A one-dimensional complex A₂BC with contact forces

The real line holds two bosons A of mass 9 and charge −1, one particle B of mass 3 and charge 1 and one particle C of mass 1 and charge 1. H = Σpᵢ²/2mᵢ + Σgᵢⱼδ(xᵢ − xⱼ) over six pairs (ħ = 1), with the charges' products g(AA) = 1, g(AB) = −1, g(AC) = −1 and g(BC) = 1. Is A₂BC stable, and where is the bottom E of its spectrum?

Decimal bounds are rounded outwards (lower ones down, upper ones up). Percentages come from the printed bounds.

A pair of reduced mass μ has the cusp exp(−κ|x|), with κ = −μg: κ(AA) = −1 × 9/2 = −9/2, κ(AB) = 1 × 9/4 = 9/4, κ(AC) = 1 × 9/10 = 9/10 and κ(BC) = −1 × 3/4 = −3/4. So AB is bound at −½ × 9/4 × 1 = −9/8 and AC is bound at −½ × 9/10 × 1 = −9/20.

Hall–Post: the internal kinetic energy is the sum of the pairs' relative ones with weights (mᵢ + mⱼ)/22, and each weight divides that pair's energy. Dropping the AA and BC repulsion leaves E ≥ −2 × (9/8)/(6/11) − 2 × (9/20)/(5/11) = −1221/200 = −6.1050.

Barta: E is at least the least Hψ/ψ of any positive ψ. The product ψ of the six cusps cancels every δ, and decays in each gap at the rate a = Σκ of the pairs spanning it. With vᵢ = −∂ᵢ ln ψ/mᵢ, the six orderings up to reflection have
ordering | a | v | Hψ/ψ = −Σ½mv²
AABC | −27/20, 63/10, 21/20 | 3/20, −17/20, 7/4, 21/20 | −81/800 − 2601/800 − 147/32 − 441/800 = −3399/400
AACB | −27/20, 63/10, 15/4 | 3/20, −17/20, 51/20, 5/4 | −81/800 − 2601/800 − 2601/800 − 75/32 = −3579/400
ABAC | −27/20, −21/10, 21/20 | 3/20, 1/4, −7/20, 21/20 | −81/800 − 3/32 − 441/800 − 441/800 = −519/400
ABCA | −27/20, −21/10, −27/20 | 3/20, 1/4, −3/4, −3/20 | −81/800 − 3/32 − 9/32 − 81/800 = −231/400
ACAB | −27/20, −21/10, 15/4 | 3/20, 3/4, −13/20, 5/4 | −81/800 − 9/32 − 1521/800 − 75/32 = −1851/400
BAAC | 15/4, −21/10, 21/20 | −5/4, 13/20, −7/20, 21/20 | −75/32 − 1521/800 − 441/800 − 441/800 = −2139/400
The least value, in AACB, proves E ≥ −3579/400 = −8.9475. The rate between AB and AC is −21/10, so ψ is not normalizable and is no trial state.

The v need not be a gradient. Squaring ∂ᵢ + mᵢvᵢ proves E ≥ −max Σ½mv² whenever the separation speeds of two neighbours, before and after their exchange, add up to at least −2g: −2 for AA, 2 for AB, 2 for AC and −2 for BC. The optimum rounds to this, with v reversed and negated in mirror images.
ordering | v | Σ½mv²
AABC | 0, −0.44, 1.14, 0.54 | 2.9664
AACB | 0, −0.39, 1.93, 0.53 | 2.96825
ABAC | −0.56, 0, 0.42, 1.25 | 2.98625
ABCA | −0.56, 0.34, −0.66, 0.51 | 2.97285
ACAB | −0.46, 0.36, 0.04, 1.14 | 2.9736
BAAC | −1.08, 0.36, −0.12, 1.06 | 2.9594
In BAAC, for instance, BA has 1.44 + 0.56 = 2 with ABAC, AA has 2 × (−0.48) = −0.96 and AC has 1.18 + 0.82 = 2 with BACA. Hence E ≥ −2.98625.

For an upper bound, let the rate in a gap depend freely on the two groups that it separates: a = 2.2 for A–ABC, 3.2 for B–A₂C, 1.1 for C–A₂B, 5.3 for A₂–BC and 1.5 for AB–AC.
ordering | probability | v | Σ½mv² | contacts Σga
AABC | 0.0972 | −11/45, −31/90, 1.4, 1.1 | 4.348 | 2.2 − 5.3 + 1.1 = −2
AACB | 0.0334 | −11/45, −31/90, 2.1, 16/15 | 4.714 | 2.2 − 5.3 + 3.2 = 0.1
ABAC | 0.3435 | −11/45, 7/30, 2/45, 1.1 | 0.9644 | −2.2 − 1.5 − 1.1 = −4.8
ABCA | 0.1717 | −11/45, 7/30, −0.7, 11/45 | 0.8644 | −2.2 + 1.5 − 2.2 = −2.9
ACAB | 0.1181 | −11/45, 0.7, −17/90, 16/15 | 2.381 | −2.2 − 1.5 − 3.2 = −6.9
BAAC | 0.2361 | −16/15, 17/90, 2/45, 1.1 | 2.481 | −3.2 + 1.5 − 1.1 = −2.8
The unrounded entries give E ≤ −1.8866, and sums of 3, 8 and 24 such functions, with identical particles told apart and then symmetrized, give −1.9208, −2.1065 and −2.1341 (1.4 s).

Against E ≤ −2.1341, relative gaps are 186% for Hall–Post, 319% for Barta and 39% for the unrounded v, whose bound is −2.9694 (20 ms). Dropping the AA repulsion lowers that to −3.320. Dropping the BC repulsion lowers that to −3.716.

The same bound on the fragments gives thresholds of at least −2.4562 for C + A₂B, −63/40 for AB + AC, at least −1.2156 for A + ABC, at least −1.2023 for B + A₂C and 0 for A₂ + BC. The upper bound is not below the value for C + A₂B, so stability is left open.